An off-centre donor in a parabolic dot and a magnetic field

The confinement has ω_x = 2, ω_y = 2 and ω_z = 2, and B = 1 lies along z. In effective atomic units and without spin, H = ½(p + A)² + 2x² + 2y² + 2(z − 2)² − 1/r, with A = (−½y, ½x, 0). Enclose E, the lowest level with L_z = m = −3, in the 3D continuum.

Bounds, including intermediate ones, are rounded outwards (lower ones down, upper ones up). Gaps and percentages come from the printed numbers.

In this sector H = H₀ − 1/r with H₀ = ½p² + 2.125ρ² + 2z² − 8z + 6.5, where ρ² = x² + y². Its transverse frequency is 2.0616. Its spectrum in the sector starts at E₀ = 4·2.0616 + 0.5·2 − 1.5 ≈ 7.746.

Dropping the harmonic terms leaves the Coulomb level n = 4, so E ≥ −1/32 − 1.5. By the diamagnetic inequality, 0.165(p + A)² − 1/r ≥ −0.5/0.33. The rest of H is at least 6.4975, so E ≥ 4.9823. The tangent 2.125ρ² ≥ 6.1146 − 4.39875/ρ² turns |m| = 3 into 0.45 and n into 1.45, so dropping the well in z, E ≥ 4.3767. Giving 0.04p² to the attraction puts its level n = 4 at −0.03125/0.08. Then H₀ − 0.04p² starts at 9.2462·√0.92 − 1.5 ≥ 7.3686. Together, E ≥ 6.9779. From above, the trial function r³ e^(−λr) with nℓ = 4f has ⟨H⟩ = 0.5λ² − 0.25λ + 6.5 + 47.5/λ², and λ = 3.2 gives E ≤ 15.4587.

To prove E ≥ ε, show that H − ε has no negative eigenvalue. For a share t of the kinetic energy, write H − ε = [t(p² + λ²)/2 − 1/r] + W. The bracket is diagonal in the Sturmians, which are Coulomb functions with the common exponent λ and ⟨1/r⟩ = 1. Its entries are tλn − 1, with n = radial nodes + ℓ + 1, so only the first few are negative. If W ≥ 0, then W ≥ WP(PWP)⁻¹PW for any projector P (Aronszajn), and with P on a few Sturmians that leaves a finite matrix. For one function φ, with w = ⟨s, Wφ⟩ on each Sturmian s, the determinant changes sign, so that one negative eigenvalue is lifted, if ⟨φ, Wφ⟩ + Σw²/(tλn − 1) < 0. Sturmians left out of a table have w = 0.

Take t = 0.06, λ = 3.5 and ε = 7.09. Then H₀ − 0.03p² starts at 9.2462·√0.94 − 1.5 ≥ 7.4645. That is at least ε + tλ²/2 = 7.4575, so W ≥ 0. For the single Sturmian φ with nℓ = 4f,
  Wφ = [13.16/r − 6.715 + 2.125ρ² + 2z² − 8z]φ.
The table has each operator's element between s and φ at λ = 1. By scaling, w is their sum with the weights −6.715/3.5 ≈ −1.9186, 2.125/3.5³ ≈ 0.049563, 2/3.5³ ≈ 0.046647 and −8/3.5² ≈ −0.65306, plus 13.16 for s = φ.
s (nℓ) | overlap | ρ² | z² | z | w | tλn − 1 | w²/(tλn − 1)
4f | 4 | 80 | 10 | 0 | 9.917 | −0.16 | −614.7
5f | −√2 | −60√2 | −15√2/2 | 0 | −1.987 | 0.05 | 78.96
5g | 0 | 0 | 0 | 5√2 | −4.618 | 0.05 | 426.5
6f | 0 | 40 | 5 | 0 | 2.216 | 0.26 | 18.89
6g | 0 | 0 | 0 | −√5 | 1.460 | 0.26 | 8.198
6h | 0 | −8√5 | 8√5 | 0 | −0.05216 | 0.26 | 0.010
7f | 0 | −4√30/3 | −√30/6 | 0 | −0.4045 | 0.47 | 0.3481
7h | 0 | 4√15/3 | −4√15/3 | 0 | 0.01506 | 0.47 | 4.8e-4
The last column and ⟨φ, Wφ⟩ = 9.917 add up to −72 < 0. That lifts the bracket's only negative entry, so E ≥ 7.09.

Now P takes all Sturmians with n ≤ N. The upper bound is Rayleigh–Ritz's in the same shells, with its own λ, and both are checked in interval arithmetic.
N | functions | λ | t | lower | upper | gap/binding | seconds, given λ
4 | 1 | 3.5 | 0.06 | 7.09 | 15.6 | 20 | 0.03
5 | 3 | 3.5 | 0.052 | 7.18 | 12.2 | 12 | 0.02
6 | 6 | 4 | 0.04 | 7.23 | 10.3 | 7.2 | 0.03
8 | 15 | 4 | 0.0356 | 7.295 | 8.29 | 2.3 | 0.03
10 | 28 | 4 | 0.0342 | 7.308 | 7.58 | 0.64 | 0.03
13 | 55 | 5 | 0.02496 | 7.3180 | 7.339 | 0.049 | 0.04
17 | 105 | 5 | 0.02493 | 7.318604 | 7.31897 | 8.6e-4 | 0.1
23 | 210 | 5 | 0.02492 | 7.318654 | 7.3186845 | 7.1e-5 | 0.3
31 | 406 | 8 | 0.011 | 7.3186842606 | 7.3186842617 | 2.6e-9 | 0.5
With E₀ ≈ 7.74621125124, the binding energy obeys 0.4275269895 ≤ E₀ − E ≤ 0.4275269907, and relative gaps use its lower end. The earlier lower bounds fall short of the best upper one by 2070% (free atom), 546% (diamagnetic inequality), 688% (tangent), 80% (shared kinetic energy) and 53% (one-function projection). For a host like ZnO (mass 0.27, permittivity 8) the energy unit is 115 meV, so this level lies about 49.2 meV below E₀ at 268 T.

Keeping only the lowest angular momenta, at N = 23 and the same λ, with t searched afresh:
max ℓ | its weight in ψ at N = 31 (uncertified) | lower | upper
3 | 0.0434 | 7.04 | 15.0
4 | 0.1481 | 7.14 | 11.8
5 | 0.2349 | 7.22 | 10.0
6 | 0.2359 | 7.27 | 8.8
7 | 0.1712 | 7.298 | 8.10

The best Ritz function's moments (uncertified), with the first trial's in brackets, are ⟨1/r⟩ ≈ 0.431 (0.800), ⟨ρ²⟩ ≈ 1.92 (1.95), ⟨z²⟩ ≈ 4.10 (0.244) and ⟨z⟩ ≈ 1.96 (0).

Other levels, bounded the same way:
sector | level | lower | upper | level − E ≥ | ≤
m = 0 | 1 | 2.55093 | 2.55094 | −4.76776 | −4.76774
m = −1 | 1 | 4.14659 | 4.14660 | −3.17210 | −3.17208
m = −2 | 1 | 5.73494 | 5.73495 | −1.58375 | −1.58373

Varying the offset, which leaves E₀ the same:
offset | binding at least | at most
0.2 | 0.74147 | 0.74148
1.2 | 0.57510 | 0.57511
2 | 0.42752 | 0.42753
2.6 | 0.34925 | 0.34926